Three bosons on a ring with a lattice of three wells

Three bosons (ħ = m = 1) move in the continuum on a ring of circumference 12, with −6 ≤ x ≤ 6, in the potential v(x) = −0.5 cos(πx/2). They have the softened dipolar repulsion w(r) = 0.5/(r² + 0.5625)^(3/2) along the chord r = (12/π)|sin(πΔx/12)|. E is the lowest level without flux. What does a flux Φ of half a quantum do?

Bounds, including those on w and one-particle levels, are rounded outwards (lower ones down, upper ones up). Gaps come from the printed numbers.

The lowest one-particle levels are:
Φ | orbital | free wavenumber | energy to first order in v | certified at least
0 | 1 | 0 | 0 + 0 | −0.095
0 | 2, 3 | ±(1/6)π | 0.137 + 0 ± 0 | −0.008, −0.008
½ | 1, 2 | ±(1/12)π | 0.034 + 0 ± 0 | −0.071, −0.071
Dropping w gives E ≥ −3 × 0.095 = −0.285, and w ≥ w(12/π) ≥ 0.008 for each of three pairs raises that to −0.261.

A preliminary trial state gives E ≤ −0.07. Bazley's inequality w ≥ P[P(w + c)⁻¹P]⁻¹P − c holds for any projection P and shift c > 0. If P keeps the orbital products with energy under the cutoff −0.07 + 3c, all others stay at or above −0.07, and a finite matrix gives the bound. Projected singly, the pairs in the orbitals (1,1,1), even or odd under exchange, would trade means for harmonic means:
pair | number | ⟨w⟩ | 1/⟨1/(w + 0.3)⟩ − 0.3
(1,1) even | 3 | 0.172 | 0.079
First order is about −0.285 + 3 × 0.172 ≈ 0.231. The cutoff 0.83 keeps 22 states and gives −0.092.

Rayleigh–Ritz gives upper bounds, and gaps are relative to w's effect, 0.207.
c | cutoff | states | lower | upper | gap | time
0.3 | 0.83 | 22 | −0.092 | −0.071 | 10% | 60 ms
0.7 | 2.03 | 61 | −0.0811 | −0.0763 | 2.3% | 70 ms
1.5 | 4.43 | 167 | −0.07821 | −0.07743 | 0.38% | 80 ms
3 | 8.93 | 446 | −0.07774 | −0.07757 | 0.082% | 0.22 s
7 | 20.93 | 1483 | −0.0776210 | −0.0776116 | 0.0045% | 2.2 s
At the fixed cutoff 8.93, c = 0.15 gives −0.07866, c = 1.5 gives −0.07786, c = 3 gives −0.07774 and c = 3.3 gives only the omitted states' 8.93 − 3 × 3.3 = −0.97. Altogether −0.0776210 ≤ E ≤ −0.0776116.

The same method encloses the other state.
state | bound without w | main orbitals and weight | lower | upper | minus E
lowest level at Φ = ½ | −0.213 | degenerate | −0.0662673 | −0.0662617 | [0.0113443, 0.0113593]
The flux raises the ground state by between 0.0113443 and 0.0113593.

Other repulsions give:
w | ground state at Φ = 0 | at Φ = ½ | shift
0.05/(r² + 0.5625)^(3/2) | [−0.24058, −0.24054] | [−0.17540, −0.17537] | [0.06514, 0.06521]
0.125/(r² + 0.5625)^(3/2) | [−0.19207, −0.19194] | [−0.14622, −0.14616] | [0.04572, 0.04591]
0.25/(r² + 0.5625)^(3/2) | [−0.13901, −0.13882] | [−0.11336, −0.11326] | [0.02546, 0.02575]
0.75/(r² + 0.5625)^(3/2) | [−0.03554, −0.03542] | [−0.02843, −0.02834] | [0.00699, 0.00720]